Which solvable potential comes closest to a charge with two screening lengths?

In the continuum in three dimensions, H = −½∇² + V(r) in atomic units, with V(r) = −(12e^(−r) + 2e^(−4r))/r. With n radial nodes, bound the levels (n = 1, ℓ = 0), (n = 0, ℓ = 2), (n = 1, ℓ = 1) and (n = 2, ℓ = 0) by pointwise comparison with solvable potentials. Errors, in brackets, are relative to the binding energy.

Bounds are rounded outwards (lower ones down, upper ones up). Errors and the gap come from the printed numbers.

Let U be V plus the centrifugal term. If U − W ≥ c everywhere, min–max puts each level above c plus W's level, and U − W ≤ c puts it below. Each c is proved in interval arithmetic, for rounded parameters. Only some of the forms tried are listed. On each side the last is the best, leaving aside any that barely improves on a simpler one. Errors are measured from the middle of the node count's interval.

For n = 1, ℓ = 0, U = −(12e^(−r) + 2e^(−4r))/r, and a validated node count gives −10.846 < E < −10.845.
- The Eckart form, W = ½[s(s − 1)α²/sinh²(αr) − bα coth(αr)], has the level ½[−b²/(2n + 2s)² − α²(n + s)²] if b > 2α(n + s)². With α = 1.5, s = 1 and b = 28: W = −21 coth(1.5r) and U − W ≥ 17.959, tightest at r ≈ 0.47. Adding ½[−(28/4)² − 3²] ≈ −29.000 gives E ≥ −11.05 (1.9%).
- The Coulomb form, W = ½[s(s − 1)/r² − b/r], has the level ½[−b²/(2n + 2s)²]. With s = 1 and b = 25.6: W = −12.8/r and U − W ≤ 11.04, tightest at r ≈ 0.31. Adding ½[−(25.6/4)²] ≈ −20.48 gives E ≤ −9.4 (13%).
- Eckart, with α = 1.1, s = 1 and b = 26.9: W = −14.795 coth(1.1r) and U − W ≤ 14.829, tightest at r ≈ 0.26 and ∞. Adding ½[−(26.9/4)² − 2.2²] ≈ −25.033 gives E ≤ −10.20 (6.0%).
- From above, the search found no gain from moving s away from 1 in the Coulomb form.
The gap is 7.8%. This is how far the two best curves lie from U:
r | 0.057 | 0.29 | 0.45 | 0.66 | 0.94
probability inside r | 2% | 15% | 51% | 85% | 98%
Eckart, below | 1.46 | 0.20 | 0.001 | 0.16 | 0.67
Eckart, above | 5.35 | 0.01 | 0.28 | 0.60 | 0.79

For n = 0, ℓ = 2, U = −(12e^(−r) + 2e^(−4r))/r + 3/r², and a validated node count gives −0.4159 < E < −0.4158.
- Eckart, with α = 1.1, s = 2.94 and b = 24.6: W = 3.450678/sinh²(1.1r) − 13.53 coth(1.1r) and U − W ≥ 13.5163, tightest at r ≈ 1.0. Adding ½[−(24.6/5.88)² − 3.234²] ≈ −13.9809 gives E ≥ −0.465 (12%).
- Eckart, with α = 1, s = 3 and b = 24.2: W = 3/sinh²(r) − 12.1 coth(r) and U − W ≤ 12.2683, tightest at r ≈ 0.89 and 2.6. Adding ½[−(24.2/6)² − 3²] ≈ −12.6339 gives E ≤ −0.365 (12%).

For n = 1, ℓ = 1, U = −(12e^(−r) + 2e^(−4r))/r + 1/r², and a validated node count gives −1.0398 < E < −1.0397.
- Eckart, with α = 1, s = 1.92 and b = 24.7: W = 0.8832/sinh²(r) − 12.35 coth(r) and U − W ≥ 12.093, tightest at r ≈ 1.3. Adding ½[−(24.7/5.84)² − 2.92²] ≈ −13.2073 gives E ≥ −1.115 (7.2%).
- Eckart, with α = 0.94, s = 2 and b = 24.5: W = 0.8836/sinh²(0.94r) − 11.515 coth(0.94r) and U − W ≤ 11.543, tightest at r ≈ 0.66 and 5.0. Adding ½[−(24.5/6)² − 2.82²] ≈ −12.313 gives E ≤ −0.77 (26%).

For n = 2, ℓ = 0, U = −(12e^(−r) + 2e^(−4r))/r, and a validated node count gives −1.358 < E < −1.357.
- Eckart, with α = 1.1, s = 0.99 and b = 27.4: W = −0.0059895/sinh²(1.1r) − 15.07 coth(1.1r) and U − W ≥ 14.359, tightest at r ≈ 1.1. Adding ½[−(27.4/5.98)² − 3.289²] ≈ −15.906 gives E ≥ −1.55 (14%).
- Eckart, with α = 0.9, s = 1 and b = 24.4: W = −10.98 coth(0.9r) and U − W ≤ 10.998, tightest at r ≈ 0.63 and ∞. Adding ½[−(24.4/6)² − 2.7²] ≈ −11.914 gives E ≤ −0.91 (33%).

By these comparisons, the step from (n = 2, ℓ = 0) up to (n = 1, ℓ = 1) is between −0.21 and 0.78, which leaves their order open.